He⁺ in a hard sphere with a magnetic field

In atomic units and without spin, H = ½(p + A)² − 2/r, with A = (−y, x, 0), in the continuum ball r < 2, with ψ = 0 at its wall. Enclose E, the lowest level with L_z = −1 and odd parity in z. Levels are counted within that sector.

Bounds are rounded outwards (lower ones and floors down, upper ones up). Gaps come from the printed numbers.

Split off U = 0.5(x² + y²), which is at least 0 in the ball. The rest, including L_z, separates, and local energies bound its first levels:
level | orbital | at least
1 | 3d | 1.485
2 | 5g | 5.919
3 | 4d | 7.273

Try f = r²(2 − r)Y(2, −1), where Y(ℓ, m) are normalized spherical harmonics with Condon–Shortley signs.
  (x² + y²)Y(2, −1) = r²[(4/7)Y(2, −1) − (2√6/21)Y(4, −1)], and ⟨r²⟩ = 112/55.
With ⟨½p²⟩ = 9/2 and ⟨1/r⟩ = 3/4, E ≤ 4.5 − 1.5 − 1 + 32/55 ≤ 2.582, and the variance is 10.17. Temple's bound E ≥ ⟨H⟩ − variance/(ρ − ⟨H⟩) needs a floor ρ under level 2 but above ⟨H⟩, and 5.919 is one.

To raise it, replace U by sU, so that every level rises with s. A floor ρ for one level then stays valid at larger s. There, each negative root of (H − ρ)v = μ(H − ρ)²v in a basis gives a floor ρ + 1/μ for one of the levels below (Lehmann). With 56 polynomials, and each s chosen beforehand from their Ritz values:
s | floor used | new floors, from level 1 | seconds, given the matrices
1 | 7.273 for level 3 | 1.941, 6.433 | 0.003
With ρ = 6.433 as the floor for level 2, the single function f gives E ≥ 2.5818 − 10.17/3.851 ≥ −0.1. Four orthogonal functions, each normalized, do better:
function | row of H | row of H² | coefficient
r²(2 − r)Y(2, −1) | 2.5818, 2.2008, −0.2529, 0 | 16.8339, 51.0715, −3.1282, −1.9629 | 100
r²(2 − r)(r − 7/5)Y(2, −1) | 2.2008, 9.7300, −0.1569, −0.1939 | 51.0715, 208.5920, −4.6352, −8.1007 | −23
r⁴(2 − r)Y(4, −1) | −0.2529, −0.1569, 8.1031, 4.7497 | −3.1282, −4.6352, 122.9507, 269.4485 | 7
r⁴(2 − r)(r − 11/7)Y(4, −1) | 0, −0.1939, 4.7497, 20.4495 | −1.9629, −8.1007, 269.4485, 959.1041 | −2
That mixture has ⟨H⟩ ≈ 20865.9713/10582 ≈ 1.9718, ⟨H²⟩ ≈ 43224.6607/10582 ≈ 4.0847 and variance 0.197, so 1.927 ≤ E ≤ 1.972.

Lehmann's lower bound is Temple's for the best mixture. Here it and Ritz's upper bound use polynomials in r, x, y and z that vanish at the wall, and Δ ≈ 4.49 is the distance to level 2.
degree | functions | Lehmann from 5.919 | Lehmann from 6.433 | Ritz | gap/Δ | seconds, given the matrices
3 | 1 | −0.5 | −0.1 | 2.6 | 0.60 | 0.004
4 | 2 | 1.920 | 1.926 | 1.959 | 0.0073 | 0.004
5 | 4 | 1.934 | 1.9368 | 1.9459 | 0.0020 | 0.004
6 | 6 | 1.94097 | 1.94125 | 1.94191 | 1.5e-4 | 0.004
7 | 9 | 1.941748 | 1.941785 | 1.941804 | 4.2e-6 | 0.004
9 | 16 | 1.941794643 | 1.941794653 | 1.941794703 | 1.1e-8 | 0.004

The best function has ⟨x² + y²⟩ ≈ 0.882 (f has 1.16), and its largest weights are 0.9979 on Y(2, −1), 0.0020 on Y(4, −1) and 1.4e-6 on Y(6, −1) (uncertified).

Scaling the applied field:
factor | steps in s | level 2's floor before | after | lower | upper
0.1 | 0 | 6.819 | 6.819 | 2.39014 | 2.39015
0.3 | 0 | 6.619 | 6.619 | 2.22781 | 2.22782
0.7 | 0 | 6.219 | 6.219 | 2.01301 | 2.01302
1 | 1 | 5.919 | 6.433 | 1.94179 | 1.94180
1.3 | 1 | 5.619 | 6.462 | 1.93900 | 1.93901